A particle in a convex triangle

The vertices are A(0, 0), B(6, 4) and C(1, 6). Bound the lowest eigenvalue λ of the continuum −∇² with hard walls.

Bounds are rounded outwards (lower ones down, upper ones up), and mean energies are rounded up. Gaps come from the printed bounds.

Each side has a linear function d that vanishes on it, and a point's distance from it is d/|∇d|.

side | function | length | value at (5/2, 7/2) | length/distance
AB | d₁ = 3y − 2x | 2√13 | 11/2 | 52/11
BC | d₂ = 32 − 2x − 5y | √29 | 19/2 | 58/19
CA | d₃ = 6x − y | √37 | 23/2 | 74/23

The area is S = 16, the perimeter P = 18.679, and the last column adds up to Q = 10.997. As 2d₁ + d₂ + d₃ = 32, the inradius is R ≤ 32/(2√13 + √29 + √37) ≤ 1.714. With j = 2.4048255… the first zero of J₀, the classical inequalities for convex regions give:

name | inequality | bound
Hersch | λ ≥ (π/2R)² | 0.8398
Makai | λ ≥ (πP/4S)² | 0.8407
Faber–Krahn | λ ≥ πj²/S | 1.135
Pólya–Szegő | λ ≤ j²Q/2S | 1.988
Pólya | λ ≤ (πP/2S)² | 3.363

Next, |∇ψ|² = (9/49)(∂xψ − 2∂yψ)² + (1/49)(2∂xψ + 3∂yψ)² + (4/49)(3∂xψ + ∂yψ)². The longest chords in these directions are 2×(1, −2) (between C and (3, 2)), (32/19)×(2, 3) (between A and (64/19, 96/19)) and (32/17)×(3, 1) (between B and (6/17, 36/17)). On a chord t×v, the squared derivative along v costs at least π²/t², so λ ≥ π²(9/196 + 361/50176 + 289/12544) ≥ 0.7515.

Barta's bound is the infimum of −∇²φ/φ for a positive φ. With φ = d₁ d₂ d₃ that ratio is

22/(d₁d₂) + 30/(d₁d₃) + 14/(d₂d₃).

Exact Bernstein coefficients on 18 triangles show it to be at least 0.99. At (2.3, 3.7), where d = (6.5, 8.9, 10.1), it is 0.9930. This bound is below Faber–Krahn's.

Crouzeix–Raviart elements prove λ₂ ≥ 3.08, so Temple's bound is mean − variance/(3.08 − mean). The trial states are d₁d₂d₃ times a polynomial. The mean energy and variance below belong to the polynomial that is best for Temple, and Rayleigh's upper bound has its own.

degree | terms | mean | variance | Temple | Rayleigh | gap/Rayleigh | time
0 | 1 | 1.6133 | 1.334 | 0.703 | 1.6133 | 56% | 5 ms
1 | 3 | 1.567 | 0.952 | 0.937 | 1.566 | 40% | 7 ms
2 | 6 | 1.48917 | 0.0528 | 1.455 | 1.478 | 1.6% | 9 ms
4 | 15 | 1.47363 | 0.0024 | 1.47213 | 1.47255 | 0.029% | 10 ms
6 | 28 | 1.472522 | 8.7×10⁻⁵ | 1.472467 | 1.472510 | 0.0029% | 20 ms
8 | 45 | 1.472510 | 2.1×10⁻⁵ | 1.472496 | 1.472510 | 0.00095% | 40 ms

Lehmann–Goerisch with 331 quintic finite-element functions gives 1.47250893 ≤ λ ≤ 1.47250907.